Building Bazley's bound for ¹A₁g, ³T₁u and ¹T₁u in LiH₆⁷⁺ (centred octahedron, R = 1.5 bohr)

Two electrons move in the continuum around fixed nuclei: H(1) and H(2) are the poles of a regular octahedron and H(3), H(4), H(5) and H(6) go round its equator, all at a distance R from Li at its centre, where R = 1.5. In atomic units Ĥ = h₁ + h₂ + 1/r₁₂, with h = −∇²/2 − 3/r_Li − 1/r_H(1) − 1/r_H(2) − 1/r_H(3) − 1/r_H(4) − 1/r_H(5) − 1/r_H(6). Energies omit the nuclear repulsion, 6·3/1.5 + 12·1/2.1213 + 3·1/3 ≈ 18.657. The point group is Oh, with Li at (0, 0, 0) and H(1) at (0, 1.50, 0) and the others placed by symmetry. In each of the sectors ¹A₁g (totally symmetric), ³T₁u (transforming like z) and ¹T₁u, the levels are E₀ ≤ E₁ ≤ …, with each multiplet counted once. Which configurations carry the lower bound on E₀?

Bounds are rounded outwards (lower ones down, upper ones up). Gaps and percentages come from the printed numbers.

The states of h below −1.94 are counted by the eigenvalues above 1 of its Birman–Schwinger kernel. Expanding that in 1995 Sturmians, with a bound on the rest, shows that eigenvalue number 27 is at most 0.972, so there are only 26: 3×a₁g + 3×t₁u + 2×eg + 2×t₂g + t₂u + a₂u. Gaussian orbitals |i⟩ approximate those, and t₁u + 2×a₁g + eg + t₂g more, marked °, allow for correlation. Bounds on their residuals prove h ≥ Σ eᵢ|i⟩⟨i| − 1.94(1 − P), where P projects on all 36. These are the main ones used below, with their radius about the centre of charge, their mean inverse distance from each kind of centre (which shows where they sit) and their e:

orbital | √⟨r²⟩ | ⟨1/r_Li⟩ | ⟨1/r_H(1)⟩ | e
1a₁g | 0.575 | 3.00 | 0.67 | −8.501
1t₁u | 1.33 | 0.94 | 0.66 | −4.880
2a₁g | 1.54 | 1.11 | 0.64 | −4.649
1eg | 1.72 | 0.67 | 0.67 | −3.800
1t₂g | 1.9 | 0.63 | 0.53 | −3.256
2t₁u | 2.2 | 0.70 | 0.50 | −2.886
3a₁g | 2.7 | 0.65 | 0.42 | −2.630
3t₁u | 2.3 | 0.50 | 0.51 | −2.527
2t₂g | 3.2 | 0.41 | 0.36 | −1.996
4t₁u° | 1.9 | 1.17 | 0.63 | −1.662
4a₁g° | 1.5 | 1.29 | 0.82 | −1.428
5a₁g° | 1.9 | 2.23 | 0.60 | −1.281
3t₂g° | 2.4 | 0.83 | 0.51 | −0.924

Without repulsion a configuration has its bare energy, the sum of its e. A state with an electron outside P is only known to lie above −8.501 − 1.94 = −10.441, a ceiling on every bound from these orbitals. Bazley's projection restores part of the repulsion: by Cauchy–Schwarz, 1/r₁₂ is at least the operator that is (Q r₁₂ Q)⁻¹ on a set Q of configurations and 0 elsewhere, so that replacement lowers every level. A bound is set either by an eigenvalue of the matrix inside Q or by something left outside. Q starts from the lowest configuration. Each later step adds the lowest one outside if that holds the bound down, and otherwise the one that gains most at that step. The first few give a certificate: with their bare energies D on a diagonal and a rounded matrix M ≥ Q r₁₂ Q, completing squares in D + M⁻¹ − x leaves as many negative ones as there are eigenvalues below x. That is done with the exact M⁻¹ and shown rounded, without terms under 0.0005, and rounding M and x can leave it a little below the table's row for the same configurations. The conclusions use each table's last row, and not these short certificates.

¹A₁g has 5·6/2 (a₁g⊗a₁g) + 4·5/2 (t₁u⊗t₁u) + 3·4/2 (eg⊗eg) + 3·4/2 (t₂g⊗t₂g) + 1·2/2 (t₂u⊗t₂u) + 1·2/2 (a₂u⊗a₂u) = 39 configurations. From above, 32 correlated Gaussians give −15.2726, which leaves 1.7294 to recover from bare (1a₁g)².

added to Q | its bare energy | bound set by | E₀ ≥ | recovered
(1a₁g)² | −8.501 − 8.501 = −17.002 | Q's matrix | −15.627 | 79.5%
1a₁g 2a₁g | −8.501 − 4.649 = −13.150 | Q's matrix | −15.557 | 83.6%
1a₁g 3a₁g | −8.501 − 2.630 = −11.131 | Q's matrix | −15.540 | 84.5%
1a₁g 5a₁g° | −8.501 − 1.281 = −9.782 | Q's matrix | −15.512 | 86.2%
1a₁g 4a₁g° | −8.501 − 1.428 = −9.929 | Q's matrix | −15.486 | 87.7%
1t₁u 4t₁u° | −4.880 − 1.662 = −6.542 | Q's matrix | −15.479 | 88.1%
1t₁u 2t₁u | −4.880 − 2.886 = −7.766 | Q's matrix | −15.473 | 88.4%
all 39 |  | Q's matrix | −15.418 | 91.6%

For the first three, with x = −15.543:

rows of M | rows of M⁻¹, to four decimals | diagonal of D + M⁻¹ − x
0.728  −0.260  −0.091 | 1.4874  0.2839  0.0993 | 0.0284
−0.260  1.509  −0.419 | 0.2839  0.7484  0.1325 | 3.1414
−0.091  −0.419  2.561 | 0.0993  0.1325  0.4157 | 4.8277

The quadratic form is about 4.828(v₃ + 0.021v₁ + 0.027v₂)² + 3.138(v₂ + 0.090v₁)² + 0.0012v₁². Outside Q nothing is below the ceiling at −10.441, so E₀ ≥ −15.543, against the table's −15.540.

³T₁u has 5·4 (a₁g⊗t₁u) + 4·3 (t₁u⊗eg) + 4·3 (t₁u⊗t₂g) + 3·1 (eg⊗t₂u) + 3·1 (t₂g⊗t₂u) + 3·1 (t₂g⊗a₂u) = 53 configurations. From above, 64 correlated Gaussians give −12.5915, which leaves 0.7895 to recover from bare 1a₁g 1t₁u.

added to Q | its bare energy | bound set by | E₀ ≥ | recovered
1a₁g 1t₁u | −8.501 − 4.880 = −13.381 | Q's matrix | −12.677 | 89.2%
1a₁g 2t₁u | −8.501 − 2.886 = −11.387 | Q's matrix | −12.655 | 92.0%
1t₁u 2a₁g | −4.880 − 4.649 = −9.529 | Q's matrix | −12.644 | 93.4%
1a₁g 4t₁u° | −8.501 − 1.662 = −10.163 | Q's matrix | −12.637 | 94.2%
2a₁g 2t₁u | −4.649 − 2.886 = −7.535 | Q's matrix | −12.634 | 94.6%
2a₁g 4t₁u° | −4.649 − 1.662 = −6.311 | Q's matrix | −12.631 | 95.0%
1t₁u 1t₂g | −4.880 − 3.256 = −8.136 | Q's matrix | −12.629 | 95.3%
all 53 |  | Q's matrix | −12.611 | 97.5%

For the first three, with x = −12.645:

rows of M | rows of M⁻¹, to four decimals | diagonal of D + M⁻¹ − x
1.421  −0.359  −0.227 | 0.7476  0.1249  0.0774 | 0.0116
−0.359  2.131  0.030 | 0.1249  0.4902  0.0064 | 1.7482
−0.227  0.030  2.143 | 0.0774  0.0064  0.4748 | 3.5908

The quadratic form is about 3.591(v₃ + 0.022v₁ + 0.002v₂)² + 1.748(v₂ + 0.071v₁)² + 0.0011v₁². Outside Q nothing is below 1a₁g 3t₁u at −11.028, so E₀ ≥ −12.645, against the table's −12.644.

¹T₁u has 5·4 (a₁g⊗t₁u) + 4·3 (t₁u⊗eg) + 4·3 (t₁u⊗t₂g) + 3·1 (eg⊗t₂u) + 3·1 (t₂g⊗t₂u) + 3·1 (t₂g⊗a₂u) = 53 configurations. From above, 64 correlated Gaussians give −12.4728, which leaves 0.9082 to recover from bare 1a₁g 1t₁u.

added to Q | its bare energy | bound set by | E₀ ≥ | recovered
1a₁g 1t₁u | −8.501 − 4.880 = −13.381 | Q's matrix | −12.604 | 85.6%
1a₁g 2t₁u | −8.501 − 2.886 = −11.387 | Q's matrix | −12.564 | 90.0%
1a₁g 4t₁u° | −8.501 − 1.662 = −10.163 | Q's matrix | −12.541 | 92.5%
1t₁u 1eg | −4.880 − 3.800 = −8.680 | Q's matrix | −12.536 | 93.0%
1t₁u 1t₂g | −4.880 − 3.256 = −8.136 | Q's matrix | −12.532 | 93.5%
1t₁u 3t₂g° | −4.880 − 0.924 = −5.804 | Q's matrix | −12.530 | 93.7%
1t₁u 2t₂g | −4.880 − 1.996 = −6.876 | Q's matrix | −12.527 | 94.0%
all 53 |  | Q's matrix | −12.515 | 95.4%

For the first three, with x = −12.543:

rows of M | rows of M⁻¹, to four decimals | diagonal of D + M⁻¹ − x
1.287  −0.431  −0.156 | 0.8773  0.2361  0.1755 | 0.0393
−0.431  2.090  −0.657 | 0.2361  0.6098  0.2629 | 1.7658
−0.156  −0.657  1.664 | 0.1755  0.2629  0.7212 | 3.1012

The quadratic form is about 3.101(v₃ + 0.057v₁ + 0.085v₂)² + 1.744(v₂ + 0.127v₁)² + 0.0013v₁². Outside Q nothing is below 1a₁g 3t₁u at −11.028, so E₀ ≥ −12.543, against the table's −12.541.

Taking out of the full Q every configuration with an orbital of one symmetry lowers the bounds by:

orbitals | ¹A₁g | ³T₁u | ¹T₁u
a₁g | 1.584 (to bare (1a₁g)²) | 0.770 (to bare 1a₁g 1t₁u) | 0.866 (to bare 1a₁g 1t₁u)
t₁u | 0.046 | 0.770 (to bare 1a₁g 1t₁u) | 0.866 (to bare 1a₁g 1t₁u)
t₂g | 0.002 | 0.008 | 0.016
eg | under 0.001 | 0.007 | 0.009
t₂u | under 0.001 | 0.001 | under 0.001
a₂u | under 0.001 | under 0.001 | under 0.001

The full bounds took 63 s. In the vector that attains each (uncertified), the slack comes from the projected repulsion and from replacing h by e. Those two parts reach from the unrounded bound up to that vector's own true energy, and so need not add up to the gap to the Gaussians' upper bound. That gap is also given relative to the ionization energy (the ion's ground energy, from a separate trial function, less this level's upper bound: −8.500 + 15.272 = 6.772 for ¹A₁g, −8.500 + 12.591 = 4.091 for ³T₁u, −8.500 + 12.472 = 3.972 for ¹T₁u).

sector | leading weights | true − projected repulsion | ⟨h₁ + h₂⟩ − bare | gap
¹A₁g | (1a₁g)² 0.982, 1a₁g 2a₁g 0.013, 1a₁g 3a₁g 0.0010 | 1.6651 − 1.5062 = 0.1589 | 0.0071 | 0.1454 (2.1%)
³T₁u | 1a₁g 1t₁u 0.990, 1a₁g 2t₁u 0.0079, 1t₁u 2a₁g 0.00070 | 0.7655 − 0.7462 = 0.0193 | 0.0030 | 0.0195 (0.48%)
¹T₁u | 1a₁g 1t₁u 0.979, 1a₁g 2t₁u 0.017, 1a₁g 4t₁u° 0.0021 | 0.8677 − 0.8210 = 0.0467 | 0.0047 | 0.0422 (1.1%)